A one-dimensional mixture of four Bose gases with contact repulsion

Spinless particles fill an infinite line, with ħ = 1, total density 1 and pair potentials λc δ(x − x′). We bound the ground-state energy per particle, E, at λ = 0.05, 0.1, 0.5 and 5.

Species | Density | Mass | c with A | c with B | c with C | c with D
A (boson) | 0.2 | 1 | 8 | 2 | 2 | 5
B (boson) | 0.2 | 1 | 2 | 6 | 2 | 0
C (boson) | 0.5 | 1 | 2 | 2 | 2 | 2
D (boson) | 0.1 | 1 | 5 | 0 | 2 | 6

Bounds on E and e(γ) are rounded outwards (lower ones down, upper ones up). Gaps come from the printed numbers.

A Lieb–Liniger gas of density n, inverse mass μ and coupling g has the energy density μn³e(γ)/2, with γ = g/(μn). Here e rises from γ at weak coupling to π²/3, and is enclosed from its integral equation, at the unrounded γ. The lowest state of any symmetry is bosonic, so this is a lower bound for any set of species that share μ and g. Split H into such pieces, where the μ's of those that hold a species add to at most its 1/mass, and the g's of those that hold a pair to at most its λc. The pieces' energies add to a lower bound.

λ | Piece | n | μ | g | γ | e(γ) ≥ | Energy
0.05 | ABC | 0.9 | 0.54 | 0.1 | 0.206 | 0.1688 | 0.03322
0.05 | AD | 0.3 | 0.42 | 0.25 | 1.98 | 1.044 | 0.00592
0.05 | A | 0.2 | 0.04 | 0.05 | 6.25 | 1.951 | 0.00031
0.05 | B | 0.2 | 0.46 | 0.2 | 2.17 | 1.109 | 0.00204
0.05 | D | 0.1 | 0.58 | 0.05 | 0.862 | 0.5697 | 0.00017
So E ≥ 0.0416. Unused coupling: CD 0.1.
0.1 | ABC | 0.9 | 0.6 | 0.2 | 0.370 | 0.2835 | 0.06200
0.1 | AD | 0.3 | 0.387 | 0.5 | 4.31 | 1.645 | 0.00859
0.1 | A | 0.2 | 0.013 | 0.1 | 38.5 | 2.973 | 0.00015
0.1 | B | 0.2 | 0.4 | 0.4 | 5.00 | 1.768 | 0.00283
0.1 | D | 0.1 | 0.613 | 0.1 | 1.63 | 0.9146 | 0.00028
So E ≥ 0.0738. Unused coupling: CD 0.2.
0.5 | ABC | 0.9 | 1 | 1 | 1.11 | 0.6923 | 0.2523
0.5 | D | 0.1 | 1 | 3 | 30.0 | 2.893 | 0.0014
So E ≥ 0.253. Unused coupling: AA 3, AD 2.5, BB 2, CD 1.
5 | ABC | 0.9 | 1 | 10 | 11.1 | 2.383 | 0.8686
5 | D | 0.1 | 1 | 30 | 300 | 3.246 | 0.0016
So E ≥ 0.870. Unused coupling: AA 30, AD 25, BB 20, CD 10.

From above, a group of species shares one Lieb–Liniger wavefunction, with μ averaged over its particles and g over its pairs. Groups that overlap are independent, and add the mean field λc n n′ for each two of their species. Separate domains divide the line; n is then the density inside one, and its energy is weighted by its share.

λ | Group | Domain (share) | n | μ | g | γ | e(γ) ≤ | Energy
0.05 | AD | 1 (1) | 0.3 | 1 | 29/90 | 1.07 | 0.6750 | 0.00911
0.05 | B | 1 (1) | 0.2 | 1 | 0.3 | 1.50 | 0.8624 | 0.00345
0.05 | C | 1 (1) | 0.5 | 1 | 0.1 | 0.200 | 0.1647 | 0.01029
Mean field adds 0.02900, so E ≤ 0.0519.
0.1 | AD | 1 (1) | 0.3 | 1 | 29/45 | 2.15 | 1.101 | 0.01486
0.1 | BC | 1 (1) | 0.7 | 1 | 57/245 | 0.332 | 0.2582 | 0.04428
Mean field adds 0.03800, so E ≤ 0.0972.
0.5 | AC | 1 (0.71) | 70/71 | 1 | 61/49 | 1.26 | 0.7616 | 0.2591
0.5 | B | 2 (0.29) | 20/29 | 1 | 3 | 4.35 | 1.654 | 0.0787
0.5 | D | 2 (0.29) | 10/29 | 1 | 3 | 8.70 | 2.210 | 0.0131
So E ≤ 0.351.
5 | AC | 1 (0.76) | 35/38 | 1 | 610/49 | 13.5 | 2.510 | 0.7453
5 | B | 2 (0.24) | 5/6 | 1 | 30 | 36.0 | 2.954 | 0.2051
5 | D | 2 (0.24) | 5/12 | 1 | 30 | 72.0 | 3.115 | 0.0270
So E ≤ 0.978.

Method | λ = 0.05 | λ = 0.1 | λ = 0.5 | λ = 5
E ≥, pieces of one species (0.03 s per λ) | 0.0186 | 0.0316 | 0.088 | 0.197
E ≥, pieces of up to two species (0.09 s) | 0.0332 | 0.0578 | 0.179 | 0.485
E ≥, pieces of up to three species (0.1 s) | 0.0416 | 0.0738 | 0.253 | 0.870
E ≥, pieces of up to four species (0.1 s) | 0.0416 | 0.0738 | 0.253 | 0.870
E ≤, all independent | 0.0527 | 0.0997 | 0.429 | 3.598
E ≤, one group | 0.0533 | 0.0998 | 0.376 | 1.228
E ≤, all apart | 0.0803 | 0.1459 | 0.486 | 1.299
E ≤, best grouping | 0.0519 | 0.0972 | 0.351 | 0.978
best gap/upper bound | 20% | 24% | 28% | 11%